Zero-point energy of ¹¹B³¹P from local energies

The ³Π state of ¹¹B³¹P, not rotating and with electron spin ignored, is modelled in cm⁻¹ on the whole line by

H = −6.725 d²/dx² + V, V = 32830y² + 1600y³ + 700y⁴, y = 1 − e⁻ˣ < 1.

Here x = 1.8(r − 1.754) for a bond length r in Å, and the reduced mass 8.1223 u gives the kinetic coefficient K = 6.725. V was fitted to CCSD(T)/def2-TZVPP energies from 1.51 to 2.12 Å (rms error 7 cm⁻¹ about its unrounded minimum) and made to keep a single well outside that range; the rounded numbers define H.

Enclose the lowest eigenvalue E₀, and test the spectroscopic formulas for ¹¹B³¹P against it. All claims are about this model, not about experiment.

Bounds, including any figure marked "at least", are rounded outwards (lower ones down, upper ones up). Slacks and percentages come from the printed numbers.

Expanding, V = 32830(x² − 0.9513x³ + 0.5316x⁴ + …). Perturbation theory then gives levels Y₀₀ + ωₑ(v + ½) − ωₑxₑ(v + ½)², with ωₑ = 2√(6.725·32830) = 939.748371, ωₑxₑ = 6.048241 and Dunham's constant Y₀₀ = 0.009309.

A Morse curve D(y − η)² has levels (2v + 1)√(KD)(1 − η) − K(v + ½)². With D = 31936 and η = −0.00037, V minus that curve is about −0.004372 − 23.63y + 894y² + 1600y³ + 700y⁴, which is at least −0.16 (lowest at y = 0.013). So

E₀ ≥ √(6.725·31936)·1.00037 − 6.725/4 − 0.16 ≥ 461.7.

For A = d/dx + W(y), H = K A†A + U with U = V − KW² + K(1 − y)dW/dy, so E₀ ≥ min U. A linear W repeats the Morse comparison. A term wy² in W would cancel the 1600y³ at w ≈ 1.70, and keeps U bounded below for |w| < √(700/6.725) = 10.2. Take

W = −0.47564 + 69.867y + 1.7y²,
U ≈ 468.3342 − 0.02636y − 9.389y² + 2.491y³ + 680.6y⁴.

U has minima 468.3025 at y = −0.084 and 468.3010 at y = 0.082, so E₀ ≥ 468.301. That removes 99% of the Morse bound's slack. It is still 0.070 under the best upper bound below, 468.371066. In an uncertified grid solution the discarded K⟨A†A⟩ accounts for 3.0×10⁻⁵ cm⁻¹, and the rest is the mean of U above the bound.

From above, take φ = exp(−69.44x − 69.9e⁻ˣ). Integrating by parts, 139.8⟨yⁿ⁺¹⟩ = (0.92 − n)⟨yⁿ⟩ + n⟨yⁿ⁻¹⟩, so ⟨y⟩ = 0.006581, ⟨y²⟩ = 0.0071493100, ⟨y³⟩ = 3.892×10⁻⁵ and ⟨y⁴⟩ = 0.00015284. The kinetic energy is 6.725·69.44/2, and

E₀ ≤ ⟨H⟩ ≈ 233.49200 + 234.71185 + 0.06227 + 0.10699, at most 468.3731.

The local energy Hφ/φ ≈ 468.65 − 37.61y − 28.42y² + 1600y³ + 700y⁴ has variance σ² = 5.5864. Also V ≥ 31970(y + 0.001)² − 2, which puts E₁ above 1375. Temple's inequality, E₀ ≥ ⟨H⟩ − σ²/(E₁ − ⟨H⟩), then lowers ⟨H⟩ by 5.5864/(1375 − 468.3731) ≈ 0.00616, to E₀ ≥ 468.3669.

Now multiply φ by a polynomial F(y). Any positive ψ gives Barta's bound E₀ ≥ min Hψ/ψ, which is the factorization with W = −ψ′/ψ; a linear program chooses F for it. Temple's bound uses the F of lowest energy (Ritz's). Each slack is the distance below 468.371066, relative to the anharmonic shift |E₀ − ωₑ/2| = 1.50.

degree ≤ | Barta | slack | Temple | slack | Ritz (upper) | time
0 | −1565.8 | 136000% | 468.3669 | 0.28% | 468.3731 | 200 ms
2 | 464.1 | 285% | 468.3672 | 0.26% | 468.3730 | 300 ms
4 | 468.14 | 15% | 468.371056 | 0.00067% | 468.371068 | 500 ms
6 | 468.360 | 0.74% | 468.371065 | 6.7×10⁻⁵% | 468.371066 | 700 ms
8 | 468.37073 | 0.022% | 468.371065 | 6.7×10⁻⁵% | 468.371066 | 1.4 s

Barta's certificate for degree ≤ 6 is F = 1 + 0.015806y + 0.0224y² − 0.55y³ − 0.606y⁴ − 0.397y⁵ + 0.52y⁶. Its local energy dips to 468.3610 at y = −0.175, 468.3611 at y = −0.018 and 468.3611 at y = 0.123, while φ has an rms width of 0.084 in y. Sturm's theorem shows that neither F nor (H − 468.36)(Fφ)/φ has a root with y ≤ 1.

Barta's bound passes Temple's for φ alone at degree 8. For ¹¹B³¹P the best enclosure is 468.371065 ≤ E₀ ≤ 468.371066 cm⁻¹. Hence ωₑ/2 = 469.87 is too high by at least 1.4, ωₑ/2 − ωₑxₑ/4 = 468.36213 is too low by at least 0.0089 and ωₑ/2 − ωₑxₑ/4 + Y₀₀ = 468.371434 is too high by at least 0.00036.

Gaps and ratios use the printed bounds unless stated. Intermediate decimals and uncertified values are each rounded from full precision. The final lower bound is the table's at degree 6, and the worked certificates are lower rungs.